Coupled CH₃ tops in chloro(dimethyl)silane

In chloro(dimethyl)silane (SMILES C[SiH](C)Cl), top 1 is a CH₃ on Si and top 2 a CH₃ on Si. Let φᵢ be top i's angle from the potential's minimum, right-handed about the bond that points out to it. With pᵢ = −i∂/∂φᵢ, yᵢ = 1 − cos 3φᵢ and sᵢ = sin 3φᵢ, the model on the torus is, in cm⁻¹,

H = 5.37p₁² + 5.37p₂² − 0.07p₁p₂ + 293y₁ + 293y₂ + 24y₁y₂ − 24s₁s₂.

The potential was fitted to MP2/def2-TZVP energies of relaxed structures (rms error 2 cm⁻¹), and the kinetic terms come from the moments of inertia; the rounded numbers define H. Each pᵢ is conserved modulo 3. Let E(σ₁,σ₂) be the lowest level with pᵢ ≡ σᵢ, and bound E(0,0), E(1,0), E(1,1) and E(1,−1) well enough to order them. All claims are about this model, not about experiment.

Bounds, including derived ones and the separated tops' levels, are rounded outwards (lower ones down, upper ones up), unless marked ≈. The percentage comes from the printed numbers.

First separate the tops, using −0.07p₁p₂ ≥ −0.035(p₁² + p₂²), 24y₁y₂ ≥ 0 and −24s₁s₂ ≥ −12(s₁² + s₂²). Then H ≥ h₁ + h₂, with h₁ = 5.335p₁² + 293y₁ − 12s₁² and h₂ the same for top 2. Plane waves with a bounded tail give their two lowest levels from below: h₁ has 77.963 and 228.482 for σ = 0, and 77.964 and 228.427 for σ = ±1. The sum of the two tops' lowest levels bounds a sector's lowest level. The smaller sum with one top excited, β, bounds its next level.

sector | separable bound | β
(0,0) | 155.926 | 306.445
(1,0) | 155.927 | 306.39
(1,1) | 155.928 | 306.391
(1,−1) | 155.928 | 306.391

Against the upper bound E(0,0) ≤ 162.416764 found below, this is 6.49 too low (4.0% of E(0,0), in 300 ms), whereas the product state closest to the last Ritz vector below gives E(0,0) ≤ 162.496, 0.079 higher. Switching on one coupling at a time (uncertified), −0.07p₁p₂ moves the level by −0.00082 and leaves a slack of 0.51; 24y₁y₂ moves the level by 0.49 and leaves a slack of 0.49; −24s₁s₂ moves the level by −0.096 and leaves a slack of 5.5.

In waves with pᵢ = σᵢ + 3kᵢ, the diagonal is the kinetic energy plus 610, and the elements for a step in (p₁, p₂) are −158.5 for ±(3, 0), −158.5 for ±(0, 3) and 12 for ±(3, 3). Keep |kᵢ| ≤ M. The Ritz vector's mean and variance, evaluated exactly, go into Temple's inequality with β. In the table it first beats the separable bound at M = 3, where it is 162.597 − 169.39/(306.445 − 162.597) ≈ 161.42 for E(0,0). Differences between sectors are taken before the levels' bounds are rounded.

M | E(0,0) | E(1,0) − E(0,0) | E(1,1) − E(1,−1) | time
1 | [−11, 220] | [−239, 233] | [−255, 255] | 6 ms
2 | [147, 168] | [−22, 22] | [−25, 25] | 10 ms
3 | [161.4, 162.6] | [−1.5, 1.3] | [−1.9, 1.9] | 30 ms
4 | [162.391, 162.420] | [−0.040, 0.032] | [−0.06, 0.06] | 40 ms
5 | [162.41646, 162.41679] | [0.00063, 0.00152] | [−0.0009, 0.0009] | 60 ms
6 | [162.416761, 162.416764] | [0.0011707, 0.0011765] | [−6×10⁻⁶, 6×10⁻⁶] | 100 ms
7 | [162.416763, 162.416764] | [0.0011744, 0.0011745] | [−2.6×10⁻⁸, 2.0×10⁻⁸] | 100 ms
8 | [162.416763, 162.416764] | [0.0011744, 0.0011745] | [−3.14×10⁻⁹, −3.03×10⁻⁹] | 200 ms
9 | [162.416763, 162.416764] | [0.0011744, 0.0011745] | [−3.0848×10⁻⁹, −3.0845×10⁻⁹] | 200 ms

The sign of E(1,0) − E(0,0) is fixed at M = 5 and the sign of E(1,1) − E(1,−1) is fixed at M = 8. The last row's bounds also put E(1,1) − E(1,0) in [0.0011744, 0.0011745], so the order in chloro(dimethyl)silane is E(0,0) < E(1,0) < E(1,1) < E(1,−1). The splitting E(1,0) − E(0,0) is 35.207 to 35.211 MHz. For independent tops the splittings would add; here the mean of E(1,±1) departs from that by an amount in [1.16×10⁻⁸, 1.17×10⁻⁸]. Alone, and uncertified, −0.07p₁p₂ would make E(1,1) − E(1,−1) equal to −2.8×10⁻⁹, and −24s₁s₂ to 1.8×10⁻¹¹.

Gaps and ratios use the printed bounds unless stated. Intermediate decimals and uncertified values are each rounded from full precision. The conclusions use the row M = 9.